Two strictly correlated electrons in a super-Gaussian dot with a power-law core

In the continuous plane, two electrons have a density ρ that is the sum of a part ∝ (1 + r²/4)⁻⁵, holding 1.2, and a part ∝ exp(−r³/27), holding 0.8. Pairs at distance d repel with w = 1/d. V is the least mean repulsion of any plan, a joint distribution of the two positions with density ρ.

Bounds on the repulsion are rounded outwards (lower ones down, upper ones up). Gaps come from the printed numbers.

The distance is at most r₁ + r₂, with equality on opposite sides of the centre. Its mean is therefore at most ∫rρ ≈ 1.2·0.9817 + 0.8·2.215 ≈ 2.950, and as w is falling and convex, V ≥ w(∫rρ) ≥ 0.338. Placing the second electron at −r₁ gives V ≤ ∫ρ/(4r) ≤ 0.648. Convexity also makes it best to match small radii with large ones, since swapping partners brings two distances closer together whenever one pair has both larger radii. With N(r) the mean number within r, the optimal plan has N(r₁) = t and N(r₂) = 2 − t, for t uniform in (0, 1). The two radii meet at r = 1.22.

To bound its energy, cut t into K equal slices. Since w is convex, a pair's mean repulsion in a slice is at least w at its mean distance (Jensen), and at most the chord of w there, drawn across all distances that the positions' ranges allow (w at the least, if they are unbounded). For K = 5, with the chords from unrounded radii:
t | inner radius | outer radius | mean distance | repulsion ≥ | ≤
0 to 0.2 | 0 to 0.411 | 2.96 to ∞ | 0.2691 + 3.593 | 0.2589 | 0.3378
0.2 to 0.4 | 0.411 to 0.614 | 2.31 to 2.96 | 0.5157 + 2.612 | 0.3197 | 0.3258
0.4 to 0.6 | 0.614 to 0.800 | 1.84 to 2.31 | 0.7072 + 2.060 | 0.3613 | 0.3665
0.6 to 0.8 | 0.800 to 0.994 | 1.49 to 1.84 | 0.8959 + 1.653 | 0.3923 | 0.3969
0.8 to 1 | 0.994 to 1.22 | 1.22 to 1.49 | 1.1016 + 1.3448 | 0.4087 | 0.4129

Averaging over the slices, with the last upper bound standing for V in gap/V:
K | V ≥ | V ≤ | gap/V | time
1 | 0.338 | 0.824 | 139% | <0.01 s
2 | 0.345 | 0.455 | 32% | <0.01 s
5 | 0.34818 | 0.36798 | 5.7% | 0.01 s
20 | 0.34889 | 0.35096 | 0.59% | 0.04 s
100 | 0.348978 | 0.349186 | 0.060% | 0.2 s
500 | 0.3489873 | 0.3490161 | 0.0083% | 0.8 s

The dual certificate is the Kantorovich potential u, with u′(r) = w′(r + f), where f is the partner's radius, and u(∞) = 0. Then u(r₁) + u(r₂) − w(d) is greatest on the plan, where it equals 0.685, so V = ∫ρu − 0.685. Uncertified values:
r | N(r) | f | w(r + f) | u(r) | u(f)
0.088 | 0.010 | 4.62 | 0.212 | 0.682 | 0.216
0.2 | 0.051 | 3.87 | 0.246 | 0.676 | 0.255
0.35 | 0.148 | 3.19 | 0.282 | 0.665 | 0.302
0.52 | 0.303 | 2.592 | 0.321 | 0.650 | 0.356
0.66 | 0.449 | 2.18 | 0.352 | 0.634 | 0.403
0.8 | 0.600 | 1.84 | 0.379 | 0.615 | 0.449
0.94 | 0.746 | 1.57 | 0.398 | 0.594 | 0.489
1.1 | 0.900 | 1.3423 | 0.409 | 0.568 | 0.527
1.3 | 1.068 | 1.136 | 0.411 | 0.534 | 0.562
1.6 | 1.272 | 0.923 | 0.396 | 0.485 | 0.597
2.3 | 1.598 | 0.616 | 0.343 | 0.389 | 0.639
3.2 | 1.853 | 0.348 | 0.282 | 0.301 | 0.665